Is Seidl's plan optimal for four electrons with a softened Coulomb repulsion?

On a continuous line, the unit cells from x = 0 to 9 have constant densities ρ = A 0.6, B 0.6, C 0.5, D 0.2, E 0.2, F 0.4, G 0.6, H 0.6, J 0.3. Pairs at distance d repel with w = 1/√(d² + 9). V is the least mean repulsion of any plan, a joint distribution of the 4 positions with density ρ.

Bounds on V are rounded outwards (lower ones down, upper ones up), and percentages come from the printed numbers. Numbers after “at least” are rounded down, and those after “within” up, as is the constant κ.

With ∫xρ = 17.2 and ∫x²ρ ≈ 104.333, the mean d² of a pair is at most (2/3)(104.333 − 295.84/4) ≈ 20.25, which would need a fixed centre of mass. As w is falling and convex in d², V ≥ 1.109.

The running totals of ρ are 0.6, 1.2, 1.7, 1.9, 2.1, 2.5, 3.1, 3.7, 4. Seidl's plan puts particles where they reach t, t + 1, t + 2 and t + 3, for t uniform in (0, 1), moving linearly through
t | positions | repulsion, at the unrounded positions
0 | 0, 1.67, 4.5, 6.83 | 1.283
0.1 | 0.17, 1.83, 5, 7 | 1.275
0.2 | 0.33, 2, 5.25, 7.17 | 1.273
0.5 | 0.83, 2.6, 6, 7.67 | 1.270
0.6 | 1, 2.8, 6.17, 7.83 | 1.271
0.7 | 1.17, 3, 6.33, 8 | 1.272
0.9 | 1.5, 4, 6.67, 8.67 | 1.259
1 | 1.67, 4.5, 6.83, 9 | 1.254
Integrating over t gives V ≤ 1.269724. The plan would be optimal if w were convex in d, but w is concave below d ≈ 2.12. The tangent at d = 3.82 stays under w down to 0, and using it on that stretch makes w convex and gives V ≥ 1.244114. The two differ because neighbours come within 1.67.

A plan on cell centres becomes a continuous one, with the same distances, when all particles slide together across their cells. This one gives V ≤ 1.2727:
probability | cells | d | repulsion, rounded
0.3 | ACFH | 2, 5, 7, 3, 5, 2 | 0.2774 + 0.1715 + 0.1313 + 0.2357 + 0.1715 + 0.2774 = 1.2648
0.2 | ACGH | 2, 6, 7, 4, 5, 1 | 0.2774 + 0.1491 + 0.1313 + 0.2000 + 0.1715 + 0.3162 = 1.2455
0.1 | AEEJ | 4, 4, 8, 0, 4, 4 | 0.2000 + 0.2000 + 0.1170 + 0.3333 + 0.2000 + 0.2000 = 1.2503
0.1 | BBFH | 0, 4, 6, 4, 6, 2 | 0.3333 + 0.2000 + 0.1491 + 0.2000 + 0.1491 + 0.2774 = 1.3089
0.1 | BBGG | 0, 5, 5, 5, 5, 0 | 0.3333 + 0.1715 + 0.1715 + 0.1715 + 0.1715 + 0.3333 = 1.3526
0.2 | BDGJ | 2, 5, 7, 3, 5, 2 | 0.2774 + 0.1715 + 0.1313 + 0.2357 + 0.1715 + 0.2774 = 1.2648

For a lower bound, take any plan and round each coordinate up or down at random, independently and without bias, to a mesh of spacing h. That adds a variance of h²/6 on average, so if w″ ≤ κ the repulsion rises by at most κh²/6 for each pair, or κh² in all. Here w″ peaks at d² = 13.5, and κ = 0.0075 suffices. Whatever the plan, each cell's weight goes equally to its ends, giving node occupations m. So for any potential u on the nodes, the rounded plan costs at least the mesh bound, Σmu + min(repulsion − Σu), minimized over all their configurations. For h = 1, with an optimal u rounded:
x = 0, 1, 2, 3, 4, 5, 6, 7, 8, 9: m = 0.3, 0.6, 0.55, 0.35, 0.2, 0.3, 0.5, 0.6, 0.45, 0.15; u = 0.0047, 0.0831, 0.1461, 0.1654, 0.1939, 0.2162, 0.197, 0.1628, 0.0844, 0
Rounded down, Σmu is 0.52731 and the minimum is 0.73472, with particles at 1, 3, 7 and 7.

Finer meshes, with upper bounds from sliding plans across cells of side h (the best of which stands for V in gap/V), give
h | nodes | mesh bound | κh², rounded up | V ≥ | V ≤ | gap/V | time
1 | 10 | 1.2620 | 0.0075 | 1.2545 | 1.2727 | 1.4% | 0.02 s
1/2 | 19 | 1.2650 | 0.0019 | 1.2631 | 1.2678 | 0.37% | 0.03 s
1/4 | 37 | 1.26584 | 0.00047 | 1.26537 | 1.26644 | 0.085% | 0.1 s
1/8 | 73 | 1.265982 | 0.000118 | 1.265864 | 1.266150 | 0.023% | 0.9 s
1/16 | 145 | 1.266040 | 0.000030 | 1.266010 | 1.266079 | 0.0054% | 13 s

In the finest mesh plan, particles can coincide, and the centre of mass has variance 0.17, against 0.38 in Seidl's. A particle's mean distance to its nearest neighbour, by its cell, is (uncertified)
cell | A | B | C | D | E | F | G | H | J
Seidl's plan | 1.71 | 2.02 | 1.75 | 2.17 | 2.32 | 1.83 | 1.88 | 1.78 | 1.92
mesh plan | 2.27 | 1.02 | 2.03 | 2.40 | 1.53 | 2.20 | 1.14 | 1.81 | 2.50

The best of these bounds are 1.266010 ≤ V ≤ 1.266079, so Seidl's plan is too high by at least 0.28%. Changing the range in w = 1/√(d² + s), and taking the better of the mesh h = 1/8 and the bounds from Seidl's plan:
s | V ≥ | V ≤ | Seidl's plan | which is
1 | 1.7857 | 1.7858 | 1.7858 | optimal, as the tangent at d = 1.28 leaves w unchanged at all its distances
4 | 1.507071 | 1.507704 | 1.508088 | too high by at least 0.025%
25 | 0.93677 | 0.93687 | 0.94285 | too high by at least 0.63%
81 | 0.602143 | 0.602173 | 0.604469 | too high by at least 0.38%